The mixture A₁₀B₃ in a one-dimensional trap, with contact forces

Ten bosons A of mass 4 and three bosons B of mass 1 move in ℝ, each with p²/2m + ½mx² (ħ = ω = 1). A pair at distance r has V = −0.25δ(r) for AA, V = 0.25δ(r) for AB and V = 0 for BB. E is the ground-state energy.

Bounds, including those on the pairs' levels, are rounded outwards (lower ones down, upper ones up). The gap and percentages come from the printed numbers.

The total mass is 40 + 3 = 43. Post's identity makes H − 1/2 a sum of pair terms ½wp² + ½kr² + V, with k = mm′/43 and w = (m + m′)²/(43mm′). For gδ(r) the lowest level is η√(wk), where 2Γ(¾ − η/2)/Γ(¼ − η/2) = −γ and γ = g/(w³k)^¼.
pair | number | k | w | √(wk) | γ | η | level ≥
AA | 45 | 16/43 | 4/43 | 0.18605 | −1.90035 | −1.74270 | −0.3243
AB | 30 | 4/43 | 25/172 | 0.11628 | 1.92302 | 1.07313 | 0.1247
BB | 3 | 1/43 | 4/43 | 0.04651 | 0 | 0.5000 | 0.0232
So E ≥ 0.5 − 45 × 0.3243 + 30 × 0.1247 + 3 × 0.0232 = −10.2829.

The internal kinetic energy of A₁₀ and B₃ can be reshared, since any normalized mix of pᵢ − P/N, pⱼ − P′/N′ and two species' relative momentum is conjugate to r, with P and P′ their total momenta. A share s from N bosons of total mass M gives like pairs w = 4s/M, and n unlike pairs √w = Σ√(s(N − 1)²/Mn) + √((M + M′)²/43MM′n). A gives 0.997 (was 40/43) to AA and 0.003 (was 3/43) to AB; B gives 0.967 (was 40/43) to AB and 0.033 (was 3/43) to BB (20 ms to optimize).
pair | w, rounded down | √(wk) | γ | η | level ≥
AA | 0.997 × 1/10 ≥ 0.099700 | 0.1926 | −1.8041 | −1.5586 | −0.3002
AB | [√(0.003 × 27/400) + √(0.967 × 2/45) + √(43/3600)]² ≥ 0.10944 | 0.1009 | 2.3791 | 1.1305 | 0.1140
BB | 0.033 × 4/3 ≥ 0.044000 | 0.03199 | 0 | 0.5000 | 0.0159
Now E ≥ 0.5 − 45 × 0.3002 + 30 × 0.1140 + 3 × 0.0159 = −9.5413.

From above take exp(−½Σar²), with a = 1.75 for AA, 0.0375 for AB and 0.0317 for BB. A pair has ⟨r²⟩ = (1/2)R and ⟨δ⟩ = 1/√(πR), where R is its resistance in a network of conductances a. Modes within A have stiffness 10 × 1.75 + 3 × 0.0375 = 17.6125 and within B have stiffness 10 × 0.0375 + 3 × 0.0317 = 0.4701. Energies are rounded up.
pair | R | (1/4)a(1/m + 1/m′) | (1/4)kR | ⟨V⟩ | all such pairs
AA | 2/17.6125 ≈ 0.11356 | 0.2188 | 0.0106 | −0.4185 | −8.5095
AB | (9/10)/17.6125 + (2/3)/0.4701 + 1/1.125 ≈ 2.358 | 0.0118 | 0.0549 | 0.0919 | 4.7580
BB | 2/0.4701 ≈ 4.254 | 0.0159 | 0.0248 | 0 | 0.1221
With the centre of mass, E ≤ −3.1294.

So −9.5413 ≤ E ≤ −3.1294. The gap 6.4119 is 30% of the trial state's Σ|⟨V⟩| = 21.6, and resharing closed 10% of Post's. Gaussians of the unrounded widths overshoot the reshared levels by totals of 5.0308 for AA, 1.3321 for AB and 0.0344 for BB, leaving 0.0146 for the trial state's extra kinetic energy and rounding. Attraction wins, as E is below the free 6.5. Without the trap this state has internal energy −5.827 or less, so some of the atoms bind by themselves.

Changing only AB gives:
V for AB | A's share to AB | Post | reshared | upper
−0.25δ(r) | 0.067 | −20.261 | −20.063 | −12.438
0.125δ(r) | 0.002 | −10.946 | −10.116 | −4.622
0.5δ(r) | 0.006 | −9.683 | −9.061 | −0.655